Raising a lower bound a few operators at a time: three C–H σ bonds of the molecule CH₆BNO (SMILES BONC) with its C–H10 bond stretched to 1.95 Å

The molecule CH₆BNO (SMILES BONC), with its C–H10 bond stretched from 1.09 to 1.95 Å. Bond lengths in Å: C–H8 1.09; C–H9 1.10. We keep 6 electrons in 6 delocalized RHF/6-31G orbitals, named by their main parts, and freeze the other 26. Filled in the mean field: 1 = σ(C–H8) + σ(C–H9), 2 = σ(C–H8) − σ(C–H9), 3 = σ(C–H10). Empty: 4 = σ*(C–H10), 5 = σ*(C–H9) + σ*(C–H8), 6 = σ*(C–H9) − σ*(C–H8).

Let a_p and b_p remove an up and a down electron from orbital p, and E_pq = a_p†a_q + b_p†b_q. Then H = Σ h_pq E_pq + ½ Σ (pq|rs) (E_pq E_rs − δ_qr E_ps) is defined by these rounded integrals, with h_pq = h_qp and (pq|rs) = (qp|rs) = (rs|pq). Any others are set to zero. That can drop small repulsion integrals, apart from their mean field, which we add to h. With that and the rounding, this H is only a model of the active space. Energies are in millihartree.
h11 = −3052, h22 = −2734, h33 = −2207, h44 = −2082, h55 = −1980, h66 = −1973, h13 = 43, h14 = −127, h15 = −333, h26 = 261, h34 = −457, h35 = 38, h45 = −17
(11|11) = 592, (11|22) = 531, (11|33) = 358, (11|44) = 387, (11|55) = 547, (11|66) = 517, (22|22) = 530, (22|33) = 341, (22|44) = 367, (22|55) = 504, (22|66) = 522, (33|33) = 451, (33|44) = 465, (33|55) = 326, (33|66) = 349, (44|44) = 510, (44|55) = 352, (44|66) = 382, (55|55) = 546, (55|66) = 504, (66|66) = 545
(12|12) = 141, (13|13) = 41, (14|14) = 38, (15|15) = 106, (16|16) = 52, (24|24) = 15, (25|25) = 70, (26|26) = 120, (34|34) = 159, (35|35) = 18, (36|36) = 17, (45|45) = 18, (46|46) = 23, (56|56) = 106
(11|13) = −38, (11|14) = 19, (11|15) = 91, (11|26) = −35, (11|34) = 127, (11|35) = −19, (22|13) = −30, (22|14) = 18, (22|15) = 41, (22|26) = −40, (22|34) = 117, (33|13) = 39, (33|14) = 28, (33|15) = 51, (33|26) = −64, (44|13) = 42, (44|14) = 39, (44|15) = 70, (44|26) = −85, (55|13) = −48, (55|15) = 66, (55|34) = 116, (55|35) = −18, (66|13) = −22, (66|14) = 25, (66|15) = 42, (66|26) = −54, (66|34) = 126
(12|16) = 23, (12|23) = −16, (12|25) = −58, (12|36) = −34, (12|46) = −37, (12|56) = −107, (13|14) = 30, (13|26) = −24, (13|34) = −15, (14|26) = −31, (14|34) = 28, (15|26) = −77, (15|34) = 38, (15|35) = −29, (16|23) = −16, (16|24) = −16, (16|25) = −50, (16|56) = −40, (23|56) = 19, (25|36) = 20, (25|56) = 66, (26|34) = −39, (26|35) = 25, (26|45) = 15, (34|35) = −17, (35|45) = 15, (36|46) = 19, (36|56) = 26, (46|56) = 25

E₀ is the lowest energy of this finite-basis H for 6 electrons with total spin 0. ⟨H⟩ is linear in the moments γ_pq = ⟨E_pq⟩ and Γ(pq|rs) = ⟨E_pq E_rs⟩ − δ_qr γ_ps, the spin-free one- and two-electron reduced density matrices (RDMs). As H is real, we can take the state to be real, with γ_pq = γ_qp and Γ(pq|rs) = Γ(rs|pq) = Γ(qp|sr). Minimizing ⟨H⟩ over all values of the moments that meet a chosen set of necessary conditions is a semidefinite program, and gives a lower bound (the variational 2-RDM method, or bootstrap).

Our operators are the excitations E_pq, the triplet excitations M_pq = √6 b_p†a_q, the singlet pairs S_pq = b_q a_p + b_p a_q, the triplet pairs T_pq = √6 a_q a_p, the hole pairs S† and T†, and c_p = √2 a_p and c†. The square roots only clear fractions. Averaging a state over all directions of its spin leaves γ and Γ unchanged, so we always do so, for trial states too. Then γ and Γ determine the averages of our operators' products. Normal ordering gives
⟨E_pq†E_rs⟩ = δ_pr γ_qs + Γ(qp|rs)
⟨M_pq†M_rs⟩ = 3δ_pr γ_qs − Γ(qp|rs) − 2Γ(qs|rp)
⟨S_pq†S_rs⟩ = Γ(pr|qs) + Γ(ps|qr)
For holes, add 2δ_pq w_rs + 2δ_rs w_pq − δ_ps w_rq − δ_rq w_ps to each Γ(pq|rs), where w = δ − γ.

The N-representability conditions that we impose are:
- Sum rules, two for the number of electrons and one for the total spin: Σ γ_pp = 6, Σ_r Γ(pq|rr) = 5γ_pq and Σ_r Γ(pr|rq) = −γ_pq.
- Box bounds: 0 ≤ γ_pp ≤ 2, 0 ≤ Γ(pp|qq) ≤ 4, and any other γ is within ±1 and Γ within ±2.
- ⟨A†A⟩ ≥ 0 for each single operator A above.
- The square O†O has ⟨O†O⟩ ≥ 0 for every real combination O of the operators in a chosen basis, so that their moment matrix ⟨A†B⟩ is positive semidefinite. It has a block for each type of operator, and the constant 1 counts as type E. Complete blocks give the P (S, T), Q (S†, T†) and G (E, M) conditions.

This H is small enough to diagonalize, so we do that first. To make a trial state, we take the main kets of the exact lowest state, and optimize and round their amplitudes. This trial state, which we don't normalize, gives an upper bound. In its kets, pq creates the singlet pair a_p†b_q† + a_q†b_p†, and pp creates a_p†b_p†.
ψ = 200|11 22 33⟩ − 55|11 22 44⟩ − 14|11 33 66⟩ − 10|22 33 55⟩ − 9|11 33 55⟩ − 7|12 33 56⟩ + 7|13 22 44⟩ − 5|22 33 66⟩ + 4|11 44 66⟩ − 4|13 22 55⟩ − 4|22 33 44⟩ + 3|11 23 56⟩ + 3|11 26 34⟩ − 3|15 22 34⟩ + 3|22 44 55⟩ + 2|11 22 45⟩ − 2|11 33 44⟩ + 2|11 44 55⟩ − 2|12 33 46⟩ + 2|12 44 56⟩ + 2|33 55 66⟩ − |11 26 44⟩ + |14 26 33⟩ + |15 26 33⟩
Its energy is U ≈ −9940.583, and its correlation energy, counted from its first ket, is 84. The orbitals hold 1.98, 1.98, 1.85, 0.15, 0.02 and 0.02 electrons. By the gap we mean U minus the lower bound, and by a gain or loss a rise or fall of the lower bound. We also solve with complete blocks beforehand, and use that bound and E₀ to judge our progress and decide when to stop.

We start with the operators that act only within orbitals {1, 5} or {2, 3, 4, 6}:
Complete blocks: c, c†
Block E: all but E12, E13, E14, E16, E21, E25, E31, E35, E41, E45, E52, E53, E54, E56, E61 and E65
Block M: all but M12, M13, M14, M16, M21, M25, M31, M35, M41, M45, M52, M53, M54, M56, M61 and M65
Block S: all but S12, S13, S14, S16, S25, S35, S45 and S56
Block S†: all but S12†, S13†, S14†, S16†, S25†, S35†, S45† and S56†
Block T: T15, T23, T24, T26, T34, T36, T46
Block T†: T15†, T23†, T24†, T26†, T34†, T36†, T46†
The bound is then −14207.

At each step we look for single operators or small groups that would rule out the current minimizer, and shortlist them, mainly by cheap estimates that use ψ. We try each candidate by solving again, and keep the one that raises the bound most per operator. Those that we show or work through are picked afterwards: the winner, and a sample that favours large gains and violations. Choices are made before rounding, and ties or very near ties are broken arbitrarily. Gains, losses and computed bounds follow from the rounded gaps, so a very small gain or loss shows as zero. Moments, matrix entries, weights and other diagnostics are each rounded from unrounded values, so they can disagree in the last digits, or show as zero when small. Numbers are computed in floating point unless they are called proved. Proved bounds are rounded outwards, and the windows between them come from the printed numbers, as do percentages. By the minimizer we mean the optimal moments, taken near their analytic centre if they aren't unique.

In tables, O combines the new operators, and perhaps some already in the basis, so that its square has a negative average at the minimizer.

Steps 1 to 4, showing only what we keep:
step | gap | add | O | ⟨O†O⟩ | in ψ | gain
1 | 4266 | M13 | M13 − 0.7 M33 − 0.7 M44 | −17 | 0.1 | 1147
2 | 3119 | M14 | M14 − M44 | −12 | <0.1 | 741
3 | 2378 | M35 | M35 + M55 | −12 | <0.1 | 589
4 | 1789 | M16 | M16 + M24 | −12 | <0.1 | 545

The dual solution is a certificate: it writes ⟨H⟩ as the bound plus nonnegative terms, such as weighted squares. A term's slack is its value in ψ, so the slacks add up to the gap and show where the bound, or ψ, falls short. In a tight certificate, an operator's square can therefore have a large weight only if the operator nearly annihilates ψ. A certificate's split into squares isn't unique, so squares that we quote in different places can come from different splits.

Step 5. The gap is 1244. We try 26 candidates, and show 10.
Terms with most slack, taking at most one from each block: 52(2 + Γ(36|56)) has 104; 50(2 + Γ(46|65)) has 100.
The off-diagonal moments that lower the minimizer's energy most, relative to ψ, are Γ(14|62) = 2 (−0.01 in ψ; coefficient −62 in ⟨H⟩, counting every term with this moment), Γ(36|56) = −2 (0.00 in ψ; coefficient 52 in ⟨H⟩) and Γ(26|53) = −2 (0.00 in ψ; coefficient 50 in ⟨H⟩).
add | O | ⟨O†O⟩ | in ψ | gain
E53 | E53 + 0.9 E26 − 0.9 E66 | −5.2 | 1.8 | 220
E54 | E26 + E54 | −3.6 | 0.16 | 155
E56 | E46 + E56 | −3.9 | 0.05 | 463
E65 | E36 + E65 | −3.9 | 0.03 | 436
M45 | M45 − M66 | −7.1 | 0.08 | 197
M56 | M23 − M56 | −12 | 0.1 | 455
M65 | M36 − M65 | −12 | <0.1 | 437
S35 | S26 + S35 | −8.0 | 0.02 | 332
S45 | S45 + S66 | −7.5 | 0.02 | 164
S35† | S26† + S35† | −7.8 | 0.15 | 305
We keep E56. Since E56 takes an electron from the nearly empty orbital 6, it nearly annihilates ψ, and its square averages to only 0.025 there. The new certificate has E56 in the square of E56 − 0.24 E32 + 0.2 E36 + 0.2 E46 + …, with weight 128, and its cross terms with E56 supply all of the coefficient 50 of Γ(46|65) in ⟨H⟩.

Step 6. The gap is 781. We try 25 candidates.
Slack in each block or other part of the certificate, leaving out any that rounds to zero: box bounds 556, single operators 3, E 52, M 112, S 8, S† 19, T† 1, c 4, c† 26.
Terms with most slack: 40(2 + Γ(25|63)) has 80; 36(2 − Γ(14|55)) has 72; 34(2 − Γ(34|53)) has 68.
Off the diagonal, the energy is lowered most by Γ(14|62) = 2 (−0.01 in ψ; coefficient −62 in ⟨H⟩), Γ(26|35) = −2 (−0.03 in ψ; coefficient 50 in ⟨H⟩), Γ(13|62) = 2 (0.00 in ψ; coefficient −48 in ⟨H⟩) and γ14 = 0.38 (0.00 in ψ; coefficient −254 in ⟨H⟩).
As a check, we then solve for each operator not yet in block E, with these gains: E12 → 204; E13 → 101; E14 → 159; E16 → 14; E21 → 167; E25 → 77; E31 → 125; E35 → 157; E41 → 126; E45 → 224; E52 → 26; E53 → 130; E54 → 153; E61 → 13; E65 → 14.
And for each not yet in block M: M12 → 180; M21 → 176; M25 → 142; M31 → 57; M41 → 20; M45 → 193; M52 → 89; M53 → 29; M54 → 109; M56 → 159; M61 → 3; M65 → 171.
And for each not yet in block S: S12 → 0; S13 → 69; S14 → 16; S16 → 72; S25 → 87; S35 → 171; S45 → 61; S56 → 50.
And for each not yet in block S†: S12† → 15; S13† → 148; S14† → 65; S16† → 97; S25† → 80; S35† → 149; S45† → 11; S56† → 53.
The best of these is also the best of our candidates. We keep E45. Since E45 takes an electron from the nearly empty orbital 5, it nearly annihilates ψ, and its square averages to only 0.017 there. The new certificate has E45 in the square of E45 + 0.38 E15 + 0.16 E26 − 0.71 + …, with weight 95, and its cross terms with E45 supply all of the coefficient 30 of Γ(26|54) in ⟨H⟩.

Step 7. The gap is 557. We try 25 candidates, and show 9.
Off the diagonal, the energy is lowered most by Γ(14|62) = 2 (−0.01 in ψ; coefficient −62 in ⟨H⟩), γ14 = 0.39 (0.00 in ψ; coefficient −254 in ⟨H⟩) and Γ(26|35) = −2 (−0.03 in ψ; coefficient 50 in ⟨H⟩).
The minimizer has Γ(12|32) = 2 (0.00 in ψ; coefficient −32 in ⟨H⟩), γ11 = 1.71, γ22 = 1.76, Γ(11|22) = 3.37, Γ(12|21) = −1.70, Γ(22|33) = 2.53 and Γ(23|32) = −1.21. For O = M21 + 0.9 M32,
⟨O†O⟩ = [3γ11 − 2Γ(11|22) − Γ(12|21)] + 0.81[3γ22 − 2Γ(22|33) − Γ(23|32)] − 5.4Γ(12|32) = 0.09 + 1.16 − 10.80 = −9.55, against 0.4 in ψ.
Adding M21 would constrain Γ(12|32), Γ(14|62), Γ(13|62), Γ(16|42) and Γ(16|32), whose box-bound terms have slack 64 + 50 + 28 + 10 + 4 = 156. It gains 201.
Other candidates:
add | O | ⟨O†O⟩ | in ψ | gain
E12 | E12 − E23 | −3.7 | 0.05 | 226
E14 | E14 − E26 | −3.6 | 0.03 | 103
E35 | E35 − 0.6 E34 + 0.6 E62 | −3.1 | 0.70 | 112
M12 | M12 + M23 | −11 | 0.1 | 223
S16 | S16 − 0.8 S24 | −1.5 | 0.11 | 84
S13† | S13† − S22† | −7.3 | 0.04 | 145
S35† | S26† + 0.9 S35† | −3.5 | 0.12 | 104
T16† | T16† + T23† | −5.5 | 0.05 | 110
We keep E12, which moves an electron from σ(C–H8) − σ(C–H9) to σ(C–H8) + σ(C–H9).

Step 8. The gap is 331. We try 24 candidates, and show 8.
Terms with most slack: 40(2 + Γ(25|63)) has 80; 30(2 + Γ(26|35)) has 59; the square of M35 − 0.45 M14 − 0.43 M22 + 0.29 M51 + … with weight 41 has 43.
Off the diagonal, the energy is lowered most by Γ(26|35) = −2 (−0.03 in ψ; coefficient 50 in ⟨H⟩), γ14 = 0.38 (0.00 in ψ; coefficient −254 in ⟨H⟩), Γ(25|63) = −2 (0.00 in ψ; coefficient 40 in ⟨H⟩) and Γ(15|26) = 0.40 (0.09 in ψ; coefficient −154 in ⟨H⟩).
The minimizer has Γ(26|35) = −2 (−0.03 in ψ; coefficient 50 in ⟨H⟩), γ22 = 1.81, γ66 = 0.18, Γ(22|55) = 0.38, Γ(25|36) = 0.40, Γ(25|52) = −0.25, Γ(33|66) = 0.25 and Γ(36|63) = −0.08. For O = M36 − 0.5 M52,
⟨O†O⟩ = [3γ66 − 2Γ(33|66) − Γ(36|63)] + 0.25[3γ22 − 2Γ(22|55) − Γ(25|52)] + [Γ(25|36) + 2Γ(26|35)] = 0.12 + 1.23 − 3.60 = −2.25, against 1.4 in ψ.
Adding M52 would constrain Γ(25|63) and Γ(26|35), whose box-bound terms have slack 80 + 59 = 139. It gains 59.
Other candidates:
add | O | ⟨O†O⟩ | in ψ | gain
E25 | E25 + E36 | −3.9 | 0.01 | 90
E52 | E52 + 0.8 E63 + 0.6 E42 | −1.8 | 3.8 | 48
E53 | E26 + 0.7 E53 | −1.9 | 0.88 | 81
M25 | M25 − 0.7 M36 − 0.5 M63 | −5.3 | 1.3 | 129
M56 | M23 − M56 | −7.5 | 0.09 | 89
M65 | M65 − 0.9 M32 | −6.0 | 0.38 | 99
S35 | S26 + S35 | −4.1 | 0.02 | 123
We keep M25. The new certificate has M25 in the square of M25 − 0.55 M36 − 0.27 M63 − 0.15 M24 + …, with weight 37, and its cross terms with M25 supply all of the coefficient 40 of Γ(25|63) in ⟨H⟩.

Step 9. The gap is 202.3. We try 28 candidates, and show 11.
Slack by part: single operators 3, E 74, M 106, S 9, S† 9, T† 1.
Terms with most slack: the square of M35 − 0.56 M14 − 0.55 M22 + 0.33 M51 + … with weight 33 has 36; the square of E26 − 0.5 E15 + 0.5 E45 − 0.64 + … with weight 80 has 30.
Off the diagonal, the energy is lowered most by γ14 = 0.43 (0.00 in ψ; coefficient −254 in ⟨H⟩), Γ(15|26) = 0.42 (0.09 in ψ; coefficient −154 in ⟨H⟩), Γ(14|26) = 0.77 (0.04 in ψ; coefficient −62 in ⟨H⟩) and Γ(14|62) = 0.56 (−0.01 in ψ; coefficient −62 in ⟨H⟩).
The minimizer has γ14 = 0.43 (0.00 in ψ; coefficient −254 in ⟨H⟩), γ11 = 1.74 (1.98 in ψ), γ44 = 0.41, Γ(11|33) = 3.02, Γ(13|31) = −1.50, Γ(13|34) = 0.13, Γ(14|33) = −0.15, Γ(33|44) = 0.16 and Γ(34|43) = −0.09. For O = M31 − 0.9 M34,
⟨O†O⟩ = [3γ11 − 2Γ(11|33) − Γ(13|31)] + 0.81[3γ44 − 2Γ(33|44) − Γ(34|43)] − 1.8[3γ14 − Γ(13|34) − 2Γ(14|33)] = 0.68 + 0.81 − 2.63 = −1.14, against 0.77 in ψ.
Adding M31 gains 26.9.
Other candidates:
add | O | ⟨O†O⟩ | in ψ | gain
E13 | E13 − E26 + 0.3 E51 | −0.59 | 0.16 | 34.7
E14 | E14 − 0.9 E55 | −1.5 | 0.03 | 68.0
M21 | M21 + 0.6 M36 + 0.6 M64 | −1.4 | 0.21 | 28.5
M45 | M45 + 0.9 M15 | −2.9 | 0.07 | 55.1
M54 | M33 + 0.9 M54 | −2.5 | 0.38 | 34.3
S35 | S34 − S35 | −1.7 | 0.02 | 40.7
S13† | S34† + 0.9 S13† | −0.63 | 0.011 | 34.3
S13†, S14† | S14† + 0.8 S13† + 0.7 S34† + 0.5 S44† | −2.2 | 0.84 | 66.8
S14† | S14† + 0.6 S34† + 0.3 S44† | −0.82 | 0.34 | 39.8
S35† | S34† − 0.9 S35† | −1.0 | 0.12 | 31.3
We keep E14, which moves an electron from σ*(C–H10) to σ(C–H8) + σ(C–H9). The new certificate has E14 in the square of E14 + 0.49 E44 + 0.4 E33 − 1.2 + …, with weight 86, and its cross terms with E14 supply −206 of the coefficient −254 of γ14 in ⟨H⟩.

Step 10. The gap is 134.3. We try 25 candidates, and show 10.
Terms with most slack: the square of M35 + 0.42 M26 − 0.4 M14 + 0.29 M51 + … with weight 43 has 26; the square of E26 − 0.95 E15 − 0.79 E14 + 0.74 + … with weight 61 has 16.
Off the diagonal, the energy is lowered most by Γ(15|26) = 0.34 (0.09 in ψ; coefficient −154 in ⟨H⟩), Γ(16|25) = 0.32 (0.06 in ψ; coefficient −100 in ⟨H⟩), Γ(13|44) = −0.29 (−0.04 in ψ; coefficient 84 in ⟨H⟩) and Γ(15|35) = 0.41 (0.04 in ψ; coefficient −58 in ⟨H⟩).
The minimizer has Γ(36|56) = −0.40 (0.00 in ψ; coefficient 52 in ⟨H⟩), γ55 = 0.13, γ66 = 0.11, Γ(33|66) = 0.15, Γ(36|63) = −0.06, Γ(55|66) = 0.12 and Γ(56|65) = 0.02. For O = M36 − M65,
⟨O†O⟩ = [3γ66 − 2Γ(33|66) − Γ(36|63)] + [3γ55 − 2Γ(55|66) − Γ(56|65)] + 6Γ(36|56) = 0.09 + 0.13 − 2.40 = −2.18, against 0.04 in ψ.
Adding M65 gains 21.1.
Other candidates:
add | O | ⟨O†O⟩ | in ψ | gain
E13 | E13 + 0.6 E44 − 0.6 E55 | −0.40 | 0.080 | 28.4
E54 | E54 + 0.8 E26 − 0.7 E55 | −0.25 | 0.18 | 6.9
M21 | M21 + M36 | −1.9 | 0.05 | 9.9
M54 | M54 + 0.9 M33 + 0.7 M26 | −1.4 | 0.48 | 10.4
M56 | M56 − 0.5 M32 − 0.2 M63 | −0.57 | 0.37 | 11.3
S13 | S55 − 0.6 S13 − 0.6 S44 | −0.71 | 0.61 | 29.2
S35 | S35 + 0.9 S66 | −1.3 | 0.03 | 33.0
S13† | S26† − 0.9 S13† | −0.58 | 0.017 | 29.5
T25, T56 | T56 − 0.9 T24 + 0.8 T25 | −1.1 | 0.39 | 4.9
We keep S35.

Step 11. The gap is 101.3. We try 26 candidates, and show 9.
Slack by part: single operators 3, E 31, M 53, S 9, S† 5.
The minimizer has Γ(26|45) = −0.17 (0.00 in ψ; coefficient 30 in ⟨H⟩) and Γ(15|26) = 0.34 (0.09 in ψ; coefficient −154 in ⟨H⟩). For A = E26, B = E54 and C = E51,
⟨A†A⟩ = γ66 + Γ(26|62) = 0.07
⟨A†B⟩ = Γ(26|45) = −0.17, ⟨B†B⟩ = γ44 + Γ(45|54) = 0.18
⟨A†C⟩ = Γ(15|26) = 0.34, ⟨B†C⟩ = γ14 + Γ(15|54) = −0.02, ⟨C†C⟩ = γ11 + Γ(15|51) = 1.91
So O = A + 0.6B − 0.2C has ⟨O†O⟩ = −0.12, against 0.11 in ψ.
Adding E54 gains 1.9.
Other candidates:
add | O | ⟨O†O⟩ | in ψ | gain
E13 | E13 + 0.6 E44 − 0.4 E22 + 0.4 E33 | −0.39 | 0.021 | 20.8
E31 | E31 + 0.8 E44 − 0.6 E22 + 0.5 E33 | −0.38 | 0.17 | 19.4
E35, E41, E53 | E26 + 0.8 E35 − 0.3 E51 + 0.3 E53 − 0.2 E41 | −0.55 | 0.34 | 25.2
E53 | E26 + 0.3 E53 − 0.2 E51 | −0.12 | 0.21 | 15.1
M52 | M36 + 0.7 M25 − 0.3 M52 | −0.31 | 0.39 | 7.7
S13 | S55 − 0.6 S44 − 0.5 S13 | −0.49 | 0.43 | 20.3
S13† | S13† + 0.8 S33† + 0.4 S44† | −0.44 | 0.080 | 21.4
T14† | T14† + T34† | −0.72 | 0.017 | 11.5
We keep S13†, which puts a singlet pair into σ(C–H8) + σ(C–H9) and σ(C–H10).

Step 12. The gap is 79.9. We try 27 candidates, and show 12.
(a) The minimizer has Γ(25|46) = 0.33 (0.00 in ψ; coefficient 0 in ⟨H⟩), γ44 = 0.19, γ66 = 0.06, Γ(22|66) = 0.01, Γ(26|45) = −0.16, Γ(26|62) = 0.00, Γ(44|55) = 0.11 and Γ(45|54) = −0.03. For O = M26 + 0.8 M54,
⟨O†O⟩ = [3γ66 − 2Γ(22|66) − Γ(26|62)] + 0.64[3γ44 − 2Γ(44|55) − Γ(45|54)] − 1.6[2Γ(25|46) + Γ(26|45)] = 0.16 + 0.24 − 0.80 = −0.40, against 0.32 in ψ.
Adding M54 gains 3.6.
(b) The minimizer has Γ(26|53) = −0.20 (0.00 in ψ; coefficient 50 in ⟨H⟩), Γ(26|35) = −0.41 (−0.03 in ψ; coefficient 50 in ⟨H⟩), γ22 = 1.94, γ55 = 0.07, Γ(26|26) = −0.11 and Γ(35|53) = −0.03. For O = E35 + 0.8 E26 + 0.2 E62,
⟨O†O⟩ = [γ55 + Γ(35|53)] + 0.64[γ66 + Γ(26|62)] + 0.04[γ22 + Γ(26|62)] + 1.6Γ(26|53) + 0.4Γ(26|35) + 0.32Γ(26|26) = 0.04 + 0.04 + 0.08 − 0.32 − 0.16 − 0.04 = −0.36, against 0.044 in ψ.
Adding E35 gains 9.6.
(c) The minimizer has Γ(26|35) = −0.41 (−0.03 in ψ; coefficient 50 in ⟨H⟩) and Γ(15|26) = 0.29 (0.09 in ψ; coefficient −154 in ⟨H⟩). For A = S12†, B = S23† and C = S56†,
⟨A†A⟩ = 2 − γ11 − γ22 + Γ(11|22) + Γ(12|21) = 0.05
⟨A†B⟩ = −γ13 + Γ(12|23) + Γ(13|22) = 0.02, ⟨B†B⟩ = 2 − γ22 − γ33 + Γ(22|33) + Γ(23|32) = 0.01
⟨A†C⟩ = Γ(15|26) + Γ(16|25) = 0.52, ⟨B†C⟩ = Γ(25|36) + Γ(26|35) = −0.44, ⟨C†C⟩ = 2 − γ55 − γ66 + Γ(55|66) + Γ(56|65) = 1.94
So O = A − B − 0.4C has ⟨O†O⟩ = −0.44, against 0.18 in ψ.
Adding S12† and S56† gains 24.0, and separately they gain 1.5 and 2.9.
Gains from other candidates: E53 → 10.3; M45 → 2.4; M52 → 6.4; M61 → 5.5; M65 → 4.8; S12 and S56 → 20.7; S25 → 6.8; S25† → 5.3; T56 → 0.7.
We keep S12† and S56†.

Step 13. The gap is 55.9. We try 24 candidates.
Slack by part: single operators 2, E 20, M 13, S 4, S† 17.
Terms with most slack: the square of S12† − 0.54 S23† − 0.25 S56† + 0.16 S24† + … with weight 142 has 8; the square of E26 − 0.74 E15 − 0.51 E34 + 0.56 + … with weight 90 has 7.
Off the diagonal, the energy is lowered most by Γ(26|35) = −0.39 (−0.03 in ψ; coefficient 50 in ⟨H⟩), Γ(14|26) = 0.30 (0.04 in ψ; coefficient −62 in ⟨H⟩) and Γ(15|26) = 0.18 (0.09 in ψ; coefficient −154 in ⟨H⟩).
As a check, we then solve for each operator not yet in block E, with these gains: E13 → 7.7; E16 → 1.8; E21 → 1.7; E25 → 0.7; E31 → 4.2; E35 → 10.5; E41 → 3.9; E52 → 0.1; E53 → 4.7; E54 → 1.3; E61 → 0.0; E65 → 2.6.
And for each not yet in block M: M12 → 6.1; M21 → 3.4; M31 → 2.9; M41 → 0.3; M45 → 1.3; M52 → 1.4; M53 → 2.1; M54 → 2.1; M56 → 4.1; M61 → 0.6; M65 → 6.1.
And for each not yet in block T: T12 → 0.0; T13 → 0.2; T14 → 1.6; T16 → 0.3; T25 → 3.4; T35 → 0.4; T45 → 0.0; T56 → 0.1.
And for each not yet in block T†: T12† → 0.0; T13† → 0.0; T14† → 2.2; T16† → 1.3; T25† → 1.0; T35† → 0.8; T45† → 0.0; T56† → 0.0.
The best of these is also the best of our candidates. We keep E35. The new certificate has E35 in the square of E35 + 0.98 E26 + 0.87 E22 − 3.4 + …, with weight 27.

Step 14. The gap is 45.4. We try 24 candidates, and show 8.
The minimizer has Γ(46|56) = −0.062 (0.00 in ψ; coefficient 50 in ⟨H⟩), Γ(44|66) = 0.07 (0.00 in ψ), γ55 = 0.05, γ66 = 0.05, Γ(46|64) = −0.03, Γ(55|66) = 0.05 and Γ(56|65) = −0.01. For O = M46 − M65,
⟨O†O⟩ = [3γ66 − 2Γ(44|66) − Γ(46|64)] + [3γ55 − 2Γ(55|66) − Γ(56|65)] + 6Γ(46|56) = 0.04 + 0.06 − 0.37 = −0.27, against 0.084 in ψ.
Adding M65 gains 1.6.
Other candidates:
add | O | ⟨O†O⟩ | in ψ | gain
E13 | E13 − 0.6 E26 + 0.3 E44 | −0.12 | 0.027 | 9.5
M21 | M21 + M46 | −0.47 | 0.095 | 2.5
M31 | M13 + 0.8 M33 + 0.5 M31 | −0.11 | 0.074 | 2.8
M53 | M26 − 0.6 M55 + 0.1 M51 − 0.1 M53 − 0.07 M62 | −0.044 | 0.075 | 2.8
M56 | M56 + 0.6 M23 − 0.5 M64 | −0.10 | 0.15 | 0.9
S14† | S14† − 0.9 S26† | −0.16 | 0.019 | 5.5
T14† | T14† + 0.9 T26† | −0.34 | 0.058 | 4.3
We keep E13, which moves an electron from σ(C–H10) to σ(C–H8) + σ(C–H9). The new certificate has E13 in the square of E13 + 0.94 E44 − 0.21 E26 − 2.24 + …, with weight 97, and its cross terms with E13 supply −41 of the coefficient −48 of Γ(13|62) in ⟨H⟩.

Steps 15 to 21, showing only what we keep:
step | gap | add | O | ⟨O†O⟩ | in ψ | gain
15 | 35.9 | M21 | M21 + M46 | −0.56 | 0.095 | 3.4
16 | 32.5 | E41 | E15 + 0.9 E26 + 0.8 E35 − 0.2 E41 | −0.045 | 0.056 | 3.0
17 | 29.52 | E54 | E26 + 0.7 E54 | −0.16 | 0.088 | 3.65
18 | 25.87 | M12 | M12 + 0.9 M21 | −0.064 | 0.027 | 2.63
19 | 23.24 | M53 | M15 − 0.7 M26 − 0.6 M35 − 0.1 M51 + 0.1 M53 + 0.1 M62 | −0.052 | 0.030 | 2.14
20 | 21.10 | E53 | E15 − 0.9 E26 − 0.13 E62 + 0.1 E43 + 0.1 E51 − 0.1 E53 | −0.0061 | 0.015 | 1.31
21 | 19.79 | M31 | M13 − 0.6 M22 + 0.6 M33 + 0.4 M31 | −0.038 | 0.057 | 0.68

With 22 operators added, the bound is −9959.69 and the gap is 19.11. We stop here to keep the program small.

Gains from completing one block: E → 7.97; M → 3.25; S → 3.20; S† → 1.65; T → 0.29; T† → 0.95.
Completing every block, which gives all of P, Q and G, would leave a gap of 8.15. Adding the T1 and T2 conditions as well, ⟨O†O + OO†⟩ ≥ 0 for every cubic O, would leave 1.248.

To see which of the first 18 choices still matter, we take each out of the final basis in turn:
operators | gain when added | loss if removed now
M13 | 1147 | 1.33
M14 | 741 | 0.18
M35 | 589 | 1.62
M16 | 545 | 1.20
E56 | 463 | 120.7
E45 | 224 | 14.7
E12 | 226 | 12.9
M25 | 129 | 0.46
E14 | 68.0 | 4.41
S35 | 33.0 | 7.91
S13† | 21.4 | 1.84
S12†, S56† | 24.0 | 18.7
E35 | 10.5 | 5.37
E13 | 9.5 | 6.70
M21 | 3.4 | 2.54
E41 | 3.0 | 3.90
E54 | 3.65 | 4.16
M12 | 2.63 | 1.98

The sum-of-squares certificate for the conditions that we chose, rounded to rational numbers and verified in exact arithmetic, proves E₀ ≥ −9959.70. These are some of its main squares:
weight | operator | slack
271 | S12† − 0.22 S23† − 0.13 S56† − 0.06 S46† + … | 2.0
169 | E34 − 0.63 E33 − 0.6 E44 + 1.41 + … | 1.5
112 | E26 − 0.51 E66 − 0.48 E22 + 1.66 + … | 1.7
111 | S22† + 0.74 S11† − 0.25 S13† + 0.23 S26† + … | 0.5
64 | E13 + 0.92 E44 + 0.75 E33 − 2.07 + … | 1.3
27 | S33† + 0.35 S11† + 0.3 S44† + 0.22 S26† + … | 0.2
To see why S12† and S56† go together, note that S12†|12 33 56⟩ = −2 S56†|11 22 33⟩ and S12†|15 26 33⟩ = S56†|11 22 33⟩. In ψ, |12 33 56⟩, |15 26 33⟩ and |11 22 33⟩ have amplitudes −7, 1 and 200, so they cancel in S12† − 0.075 S56†. Its square averages to 0.0012 in ψ, against 0.012 for S12† alone.
The sum E33 + E44 counts the electrons in σ(C–H10) and σ*(C–H10) together, and that number fluctuates much less than its parts: its variance is 0.0064 in ψ, against 0.26 for E33 alone.
The sum E33 + E44 counts the electrons in σ(C–H10) and σ*(C–H10) together, and that number fluctuates much less than its parts: its variance is 0.0064 in ψ, against 0.27 for E44 alone.

With the trial state, we have proved −9959.70 ≤ E₀ ≤ −9940.58, a window of 19.12, or 23% of ψ's correlation energy. Our earlier diagonalization gave E₀ ≈ −9941.71, so the lower bound is off by 17.99 and the upper by 1.13.